Ising model on the NbO net, with J₁, J₂, W and h

The infinite NbO net consists of the integer points (x, y, z) with one or two odd coordinates, with metric R² = x² + y² + z². Each site has a spin σ = ±1, and H = Σ J σᵢσⱼ + Σ W σᵢσⱼσₖ − Σ h σᵢ, counting each pair once, with couplings labelled by symmetry class. W acts on every image of the equilateral triangle (1,0,0), (0,1,0), (0,0,1) (8/3 per site).

class | R² | example | pairs per site
1 | 1 | (1,0,0) to (1,1,0) | 2
2 | 2 | (1,0,0) to (0,1,0) | 4

Bound the ground-state energy per site, E₀, for (J₁, J₂, W, h) = (3, 1, −1, 7), (−12, 6, 1, 7) and (5, −2, 1, 1).

With spatial averages M = ⟨σ⟩, C = ⟨σᵢσⱼ⟩ and T = ⟨σᵢσⱼσₖ⟩, the energy per site is E = 2J₁C₁ + 4J₂C₂ + (8/3)WT − hM. An inequality that holds in every state of a small cluster can be averaged over all the cluster's symmetry images. That makes it a linear constraint on these moments in any configuration, periodic or not. Below, a, b, c, … are the values on a cluster's sites, in order, and brackets give the classes of their pairs. Each step adds a constraint that the last optimum violates, and minimizes E again. The steps were picked from a wider search, with the final certificate known.

For (3, 1, −1, 7), E = −7M + 6C₁ + 4C₂ − (8/3)T. Term by term, E ≥ −59/3 at the moments (M, C₁, C₂, T) = (1, −1, −1, 1).
On the pair a (1,0,0), b (1,1,0) [in class 1], L₁ = ⟨(1−a)(1−b)⟩ = 1 − 2M + C₁ ≥ 0. It was −2 at the last optimum; now linear programming gives E ≥ −38/3 at (0, −1, −1, 1).
On the equilateral triangle a (1,0,0), b (0,1,0), c (0,0,1) [all pairs in class 2], ⟨(a+b+c)²⟩ = 3 + 6C₂ ≥ 1, as the sum is odd, so L₂ = 1 + 3C₂ ≥ 0. It was −2; now E ≥ −10 at (0, −1, −1/3, 1).
On (1,0,0), (0,1,0), (1,1,0) [ac, bc in class 1; ab in 2], (a+b+c)² ≥ 1 gives L₃ = 1 + 2C₁ + C₂ ≥ 0. It was −4/3; now E ≥ −25/3 at (1/3, −1/3, −1/3, 1).
On (1,0,0), (0,1,0), (0,0,1) [all pairs in class 2; abc in T], L₄ = ⟨(1−a)(1−b)(1−c)⟩ = 1 − 3M + 3C₂ − T ≥ 0. It was −2; now E ≥ −103/15 at (1/5, −3/5, 1/5, 1).
On a (1,0,0), b (0,1,0), c (1,1,0), d (0,0,1), e (1,0,1), add these lines, whose means follow the arrows:
  −(a + b + d) − 2(c + e) → −7M
  2(ac + ae + bc + de) → 8C₁
  2ce + ab + ad − bd → 3C₂
  −abd → −T
Over 2⁵ states the least sum is −5, so L₅ = 5 − 7M + 8C₁ + 3C₂ − T ≥ 0. It was −8/5; now E ≥ −17/3 at (1/3, −1/3, 1/3, 1).
The certificate is E + 17/3 = (7/12)L₄ + (3/4)L₅ + (4/3)(1 − T), in which no term is negative. From above, a search of periodic cells suggests σ = −1 only at (1,0,0), (0,0,1), with periods (2,0,0), (0,2,0), (0,0,2) (6-site cell). Per cell 8 of 12 and 8 of 24 pairs are antiparallel, which matches the optimum, so E₀ = −17/3.
Relative to the ordering energy (a uniformly random configuration’s energy minus this one’s), 17/3, the gap went 247%, 124%, 76%, 47%, 21%, 0, and dropping one constraint reopens it to 27% (L₄) or 21% (L₅). The simpler choice of σ = +1 only where y + z ≡ 0 mod 2 (3-site cell) has moments (−1/3, −1/3, −1/3, 1), so the certificate's nonzero term is L₅ = 8/3, and it lies (3/4)·(8/3) = 2 above the lower bound.

For (−12, 6, 1, 7), E = −7M − 24C₁ + 24C₂ + (8/3)T. With L₁ to L₅, E ≥ −37 at (1/3, 1, −1/3, −1).
On the sites of L₃, (a+b−c)² ≥ 1 gives L₆ = 1 − 2C₁ + C₂ ≥ 0. It was −4/3; now E ≥ −21 at (1/3, 1/3, −1/3, −1).
The certificate is E + 21 = (5/3)L₂ + (7/3)L₄ + 12L₆ + 5(1 + T). Take σ = −1 only at (0,0,1), (0,1,1), with periods (2,0,0), (0,2,0), (0,0,2) (6-site cell). Per cell 4 of 12 and 16 of 24 pairs are antiparallel, which matches the optimum, so E₀ = −21.
Relative to the ordering energy, 21, the gap went 76%, 0, and dropping one constraint reopens it to 16% (L₂), 11% (L₄) or 76% (L₆). For general couplings the multipliers are (J₁ + 4J₂ − h)/3 on L₂, h/3 on L₄, −J₁ on L₆ and (8W + h)/3 on (1 + T). Varying h alone, the proof holds for 0 ≤ h ≤ 12.

For (5, −2, 1, 1), E = −M + 10C₁ − 8C₂ + (8/3)T. With L₁ to L₆, E ≥ −62/3 at (0, −1, 1, −1).
On (1,0,0), (0,1,0), (0,0,1), add:
  −(a + b + c) → −3M
  −(ab + ac + bc) → −3C₂
  3abc → 3T
Over 2³ states the least sum is −3, so L₇ = 1 − M − C₂ + T ≥ 0. It was −1; now E ≥ −59/3 at (−1, −1, 1, −1).
On the sites of L₁, L₈ = ⟨(1+a)(1+b)⟩ = 1 + 2M + C₁ ≥ 0. It was −2; now E ≥ −18 at (0, −1, 1, 0).
The certificate is E + 18 = (8/3)L₇ + (5/6)L₈ + (55/6)(1 + C₁) + (16/3)(1 − C₂). Take σ = −1 only where x + y + z ≡ 0 mod 2 (6-site cell). Per cell 12 of 12 and 0 of 24 pairs are antiparallel, which matches the optimum, so E₀ = −18.
Relative to the ordering energy, 18, the gap went 15%, 9.3%, 0, and dropping one constraint reopens it to 15% (L₇) or 9.3% (L₈). As T = L₇ + (1/2)L₈ − (1/2)(1 + C₁) − (1 − C₂), any configuration within ε of E₀ has −(3/16)ε ≤ T ≤ (3/5)ε.

The searches whose results were kept took 1 s.